Proving Temple's hypothesis for ¹A₁′, ³E₁′ and ¹E₁′ in H₅³⁺ (regular pentagon, R = 2 bohr)

Two electrons move in the continuum around fixed nuclei: H(1), H(2), H(3), H(4) and H(5) go round a regular pentagon of side R, where R = 2. In atomic units Ĥ = h₁ + h₂ + 1/r₁₂, with h = −∇²/2 − 1/r_H(1) − 1/r_H(2) − 1/r_H(3) − 1/r_H(4) − 1/r_H(5). Energies omit the nuclear repulsion, 5·1/2 + 5·1/3.236 ≈ 4.045. The point group is D5h, with H(1) at (1.70, 0, 0) and the others placed by symmetry. In each of the sectors ¹A₁′ (totally symmetric), ³E₁′ (transforming like x) and ¹E₁′, the levels are E₀ ≤ E₁ ≤ …, with each multiplet counted once. How much repulsion must a bound on E₁ keep for Temple's inequality to bound E₀?

Bounds are rounded outwards (lower ones and ρ down, upper ones up). Gaps and widths come from the printed numbers, and the gaps are rounded up.

For a normalized ψ of K symmetrized correlated Gaussians, λ = ⟨Ĥ⟩ is an upper bound and r = (Ĥ − λ)ψ is the residual. If λ < ρ ≤ E₁, then (Ĥ − E₀)(Ĥ − ρ) ≥ 0, which gives Temple's E₀ ≥ λ − ‖r‖²/(ρ − λ). Even with half its kinetic energy, h is certified to stay above −3. So with T the electrons' kinetic energy and any s > 0, Ĥ + c ≥ (T + s)/2 for c = 6 + s/2. Dividing the product by Ĥ + c discounts the residual's short wavelengths, and gives the weighted bound E₀ ≥ λ − μ(ρ + c)/(ρ − λ) for a certified μ ≥ 2⟨r|(T + s)⁻¹|r⟩. Both norms are rounded up far enough to cover the rounding of λ.

The states of h below −0.58 are counted by the eigenvalues above 1 of its Birman–Schwinger kernel. Expanding that in 1425 Sturmians, with a bound on the rest, shows that eigenvalue number 29 is at most 0.978, so there are only 28: 5×a₁′ + 4×e₁′ + 3×e₂′ + 3×a₂″ + 2×e₁″ + e₂″. Gaussian orbitals |i⟩ approximate those, and e₂′ + 2×a₁′ + e₁″ + e₁′ more, marked °, allow for correlation. Bounds on their residuals prove h ≥ Σ eᵢ|i⟩⟨i| − 0.58(1 − P), where P projects on all 36. These are the main ones used below, with their radius about the centre of charge and their e:

orbital | √⟨r²⟩ | e
1a₁′ | 1.68 | −2.4402
1e₁′ | 2.01 | −2.0325
1e₂′ | 2.37 | −1.5048
2a₁′ | 2.8 | −1.2856
3a₁′ | 3.1 | −1.0856
2e₁′ | 3.9 | −0.9955
3e₂′ | 4.7 | −0.7626
4e₁′ | 6.5 | −0.6014
5e₁′° | 4.2 | −0.2950

Without repulsion a configuration has its bare energy, the sum of its e. A state with an electron outside P is only known to lie above −2.4402 − 0.58 = −3.0202, a ceiling on every bound from these orbitals. Bazley's projection restores part of the repulsion: by Cauchy–Schwarz, 1/r₁₂ is at least the operator that is (Q r₁₂ Q)⁻¹ on a set Q of configurations and 0 elsewhere, so that replacement lowers every level. A bound is set either by an eigenvalue of the matrix inside Q or by something left outside. Q starts from the lowest two configurations. Each later step adds the lowest one outside if that holds the bound down, and otherwise the one that gains most at that step. The first few give a certificate: with their bare energies D on a diagonal and a rounded matrix M ≥ Q r₁₂ Q, completing squares in D + M⁻¹ − x leaves as many negative ones as there are eigenvalues below x. That is done with the exact M⁻¹ and shown rounded, without terms under 0.0005, and rounding M and x can leave it a little below the table's row for the same configurations. The conclusions use each table's last row, and not these short certificates. Each table also shows how far below λ the two bounds on E₀ fall with that ρ, rounded up.

¹A₁′ has 7·8/2 (a₁′⊗a₁′) + 5·6/2 (e₁′⊗e₁′) + 4·5/2 (e₂′⊗e₂′) + 3·4/2 (a₂″⊗a₂″) + 3·4/2 (e₁″⊗e₁″) + 1·2/2 (e₂″⊗e₂″) = 66 configurations. With K = 64 (39 s), λ = −4.3681056, ‖r‖² = 0.0206, s = 1, c = 6.5 and μ = 1.03×10⁻⁵.

added to Q | its bare energy | ρ set by | ρ | ρ − λ | Temple gap | weighted gap
nothing |  | (1e₁′)² | −4.065 | 0.3031056 | 0.0680 | 0.0000828
(1a₁′)² | −2.4402 − 2.4402 = −4.8804 | (1e₁′)² | −4.065 | 0.3031056 | 0.0680 | 0.0000828
(1e₁′)² | −2.0325 − 2.0325 = −4.0650 | 1a₁′ 2a₁′ | −3.726 | 0.6421056 | 0.0321 | 0.0000445
1a₁′ 2a₁′ | −2.4402 − 1.2856 = −3.7258 | Q's matrix | −3.616 | 0.7521056 | 0.0274 | 0.0000395
(1e₂′)² | −1.5048 − 1.5048 = −3.0096 | Q's matrix | −3.596 | 0.7721056 | 0.0267 | 0.0000388
1e₁′ 2e₁′ | −2.0325 − 0.9955 = −3.0280 | Q's matrix | −3.586 | 0.7821056 | 0.0264 | 0.0000384
(2a₁′)² | −1.2856 − 1.2856 = −2.5712 | Q's matrix | −3.583 | 0.7851056 | 0.0263 | 0.0000383
all 66 |  | Q's matrix | −3.558 | 0.8101056 | 0.0255 | 0.0000375

Dropping the repulsion already gives ρ > λ. For the first three, with x = −3.618:

rows of M | rows of M⁻¹, to four decimals | diagonal of D + M⁻¹ − x
2.20  −0.67  −0.53 | 0.5084  0.1203  0.0713 | −0.7540
−0.67  2.54  0.49 | 0.1203  0.4352  −0.0507 | −0.0118
−0.53  0.49  2.95 | 0.0713  −0.0507  0.3602 | 0.2524

The quadratic form is about −0.754(v₁ − 0.160v₂ − 0.095v₃)² + 0.259(v₃ − 0.152v₂)² + 0.0015v₂². Outside Q nothing is below 1a₁′ 3a₁′ at −3.5258, so E₁ ≥ −3.618, against the table's −3.616.

³E₁′ has 7·5 (a₁′⊗e₁′) + 5·4 (e₁′⊗e₂′) + 4·3/2 (e₂′⊗e₂′) + 3·3 (a₂″⊗e₁″) + 3·1 (e₁″⊗e₂″) = 73 configurations. With K = 64 (37 s), λ = −4.098794, ‖r‖² = 0.0293, s = 1, c = 6.5 and μ = 3.16×10⁻⁵.

added to Q | its bare energy | ρ set by | ρ | ρ − λ | Temple gap | weighted gap
nothing |  | 1e₁′ 1e₂′ | −3.538 | 0.560794 | 0.0523 | 0.000167
1a₁′ 1e₁′ | −2.4402 − 2.0325 = −4.4727 | 1e₁′ 1e₂′ | −3.538 | 0.560794 | 0.0523 | 0.000167
1e₁′ 1e₂′ | −2.0325 − 1.5048 = −3.5373 | 1a₁′ 2e₁′ | −3.436 | 0.662794 | 0.0443 | 0.000147
1a₁′ 2e₁′ | −2.4402 − 0.9955 = −3.4357 | 1e₁′ 2a₁′ | −3.319 | 0.779794 | 0.0376 | 0.000129
1e₁′ 2a₁′ | −2.0325 − 1.2856 = −3.3181 | Q's matrix | −3.190 | 0.908794 | 0.0323 | 0.000116
1e₁′ 3e₂′ | −2.0325 − 0.7626 = −2.7951 | Q's matrix | −3.185 | 0.913794 | 0.0321 | 0.000115
1a₁′ 4e₁′ | −2.4402 − 0.6014 = −3.0416 | Q's matrix | −3.183 | 0.915794 | 0.0320 | 0.000115
all 73 |  | Q's matrix | −3.171 | 0.927794 | 0.0316 | 0.000114

Dropping the repulsion already gives ρ > λ. For the first three, with x = −3.19:

rows of M | rows of M⁻¹, to four decimals | diagonal of D + M⁻¹ − x
2.90  −0.46  −0.37 | 0.3575  0.0549  0.0307 | −0.9252
−0.46  2.90  0.17 | 0.0549  0.3541  −0.0100 | 0.0068
−0.37  0.17  4.00 | 0.0307  −0.0100  0.2533 | 0.0076

The quadratic form is about −0.925(v₁ − 0.059v₂ − 0.033v₃)² + 0.0101(v₂ − 0.809v₃)² + 0.0020v₃². Outside Q nothing is below 1e₁′ 2a₁′ at −3.3181, so E₁ ≥ −3.3181.

¹E₁′ has 7·5 (a₁′⊗e₁′) + 5·4 (e₁′⊗e₂′) + 4·5/2 (e₂′⊗e₂′) + 3·3 (a₂″⊗e₁″) + 3·1 (e₁″⊗e₂″) + 1·2/2 (e₂″⊗e₂″) = 78 configurations. With K = 64 (36 s), λ = −3.888918, ‖r‖² = 0.0508, s = 1, c = 6.5 and μ = 7.67×10⁻⁵.

added to Q | its bare energy | ρ set by | ρ | ρ − λ | Temple gap | weighted gap
nothing |  | 1e₁′ 1e₂′ | −3.538 | 0.350918 | 0.145 | 0.000648
1a₁′ 1e₁′ | −2.4402 − 2.0325 = −4.4727 | 1e₁′ 1e₂′ | −3.538 | 0.350918 | 0.145 | 0.000648
1e₁′ 1e₂′ | −2.0325 − 1.5048 = −3.5373 | 1a₁′ 2e₁′ | −3.436 | 0.452918 | 0.113 | 0.000519
1a₁′ 2e₁′ | −2.4402 − 0.9955 = −3.4357 | 1e₁′ 2a₁′ | −3.319 | 0.569918 | 0.0892 | 0.000429
1e₁′ 2a₁′ | −2.0325 − 1.2856 = −3.3181 | Q's matrix | −3.180 | 0.708918 | 0.0717 | 0.000360
1a₁′ 4e₁′ | −2.4402 − 0.6014 = −3.0416 | Q's matrix | −3.176 | 0.712918 | 0.0713 | 0.000358
1a₁′ 5e₁′° | −2.4402 − 0.2950 = −2.7352 | Q's matrix | −3.172 | 0.716918 | 0.0709 | 0.000357
all 78 |  | Q's matrix | −3.167 | 0.721918 | 0.0704 | 0.000355

Dropping the repulsion already gives ρ > λ. For the first three, with x = −3.175:

rows of M | rows of M⁻¹, to four decimals | diagonal of D + M⁻¹ − x
1.950  −0.602  −0.427 | 0.5608  0.1162  0.0551 | −0.7369
−0.602  2.822  0.177 | 0.1162  0.3794  −0.0044 | 0.0171
−0.427  0.177  3.969 | 0.0551  −0.0044  0.2581 | −0.0026

The quadratic form is about −0.737(v₁ − 0.158v₂ − 0.075v₃)² + 0.0354(v₂ + 0.121v₃)² + 0.0010v₃². Outside Q nothing is below 1e₁′ 2a₁′ at −3.3181, so E₁ ≥ −3.3181.

Below, E₀ is enclosed by λ and the smallest gap. Separate Ritz calculations bound E₁ from above. The width of E₀'s enclosure is given relative to the ionization energy (the ion's ground energy, from a separate trial function, less this level's upper bound: −2.440 + 4.368 = 1.928 for ¹A₁′, −2.440 + 4.098 = 1.658 for ³E₁′, −2.440 + 3.888 = 1.448 for ¹E₁′).

sector | leading configurations of E₀ → E₁ (uncertified) | E₀ | width | E₁ | E₁ − E₀
¹A₁′ | (1a₁′)² (94%) → (1e₁′)² (87%) | [−4.3681431, −4.3681056] | 0.0019% | [−3.558, −3.524] | [0.810, 0.845]
³E₁′ | 1a₁′ 1e₁′ (98%) → 1a₁′ 2e₁′ (92%) | [−4.098908, −4.098794] | 0.0069% | [−3.171, −3.161] | [0.927, 0.938]
¹E₁′ | 1a₁′ 1e₁′ (93%) → 1a₁′ 2e₁′ (77%) | [−3.889273, −3.888918] | 0.025% | [−3.167, −3.161] | [0.721, 0.729]

The second Ritz value of ψ's Gaussians, −3.120 in ³E₁′ and −3.122 in ¹E₁′, is above E₁ and would be a false ρ. The lowest triplet is ³E₁′, as the same methods give ³A₂′ ≥ −3.6680, ³E₂′ ≥ −3.5617, ³A₂″ ≥ −3.5564 and at least −3.3819 in every other sector.